Uncertainty principles compared for a linear-plus-quartic potential in three dimensions

A particle in three dimensions has H = −∇² + V with V = 2r⁴ + r (ħ²/2m = 1). E₀ is its lowest energy with angular momentum ℓ = 3. Find which inequalities for the kinetic energy T bound E₀, and how well.

Bounds are rounded outwards (lower ones down, upper ones up). Gaps and percentages come from the rounded numbers as printed.

Writing ψ = r³Yf(r), with Y a spherical harmonic, makes f a radial function in 9 dimensions, with ∇²f = f″ + 8f′/r and weight r⁸.

The radial field r^q has divergence (q + 8)r^(q − 1), so Cauchy–Schwarz gives 4T⟨r^(2q)⟩ ≥ (q + 8)²⟨r^(q − 1)⟩². The power means ⟨r^k⟩^(1/k) grow with k.

Hardy, q = −1. T ≥ (49/4)⟨1/r²⟩, so H ≥ U = 2r⁴ + r + 49/(4r²), and
  r²(U − 55/4) = 2r⁶ + r³ − 55r²/4 + 49/4 = (r − 7/6)²(2r⁴ + 14r³/3 + 49r²/6 + 370r/27 + 4453/6399) + (36481/5688)(r − 2282/1719)² ≥ 0
gives E₀ ≥ 55/4 = 13.75.

Coulomb, q = 0. With s = 1/⟨1/r⟩, T ≥ 16/s², while ⟨r⁴⟩ ≥ s⁴ and ⟨r⟩ ≥ s. So ⟨H⟩ ≥ F = 2s⁴ + s + 16/s², and
  s²(F − 65/4) = 2s⁶ + s³ − 65s²/4 + 16 = s(s − 5/4)²(2s³ + 5s² + 75s/8 + 133/8) + (1365/128)(s − 95/78)² + 3613/19968 ≥ 0
gives E₀ ≥ 65/4 = 16.25.

Intermediate, q = 1/2. With s = ⟨r⟩, ⟨1/√r⟩² ≥ 1/s and T ≥ 289/(16s²), while ⟨r⁴⟩ ≥ s⁴ and ⟨r⟩ = s. So ⟨H⟩ ≥ F = 2s⁴ + s + 289/(16s²), and
  s²(F − 35/2) = 2s⁶ + s³ − 35s²/2 + 289/16 = s(s − 5/4)²(2s³ + 5s² + 75s/8 + 133/8) + (1205/128)(s − 665/482)² + 17643/123392 ≥ 0
gives E₀ ≥ 35/2 = 17.5.

Heisenberg, q = 1. With s = √⟨r²⟩, T ≥ 81/(4s²). But ⟨r⟩ ≤ s points the wrong way for r, so the minimum of 2s⁴ + s + 81/(4s²), about 18.99, is not shown to be a bound.

Upper bound. The mean energy of any trial state is at least E₀. The state f = e^(−a²r²/2) has ⟨rⁿ⁺²⟩/⟨rⁿ⟩ = (n + 9)/(2a²) and ⟨r⟩ = 128/(35√π·a), and kinetic energy 9a²/2. So ⟨H⟩ = 9a²/2 + 99/(2a⁴) + 128/(35√π·a), which has a minimum near a = 1.69, and a = 5/3 gives E₀ ≤ 25/2 + 8019/1250 + 384/(175√π) < 20.16.

So 17.50 ≤ E₀ ≤ 20.16, a gap of 13% of the height above the bottom of the well. Numerically (uncertified) E₀ ≈ 20.043. On the same scale the lower bounds 13.75, 16.25 and 17.50 miss it by 31%, 19% and 13%, and the upper by 0.58%.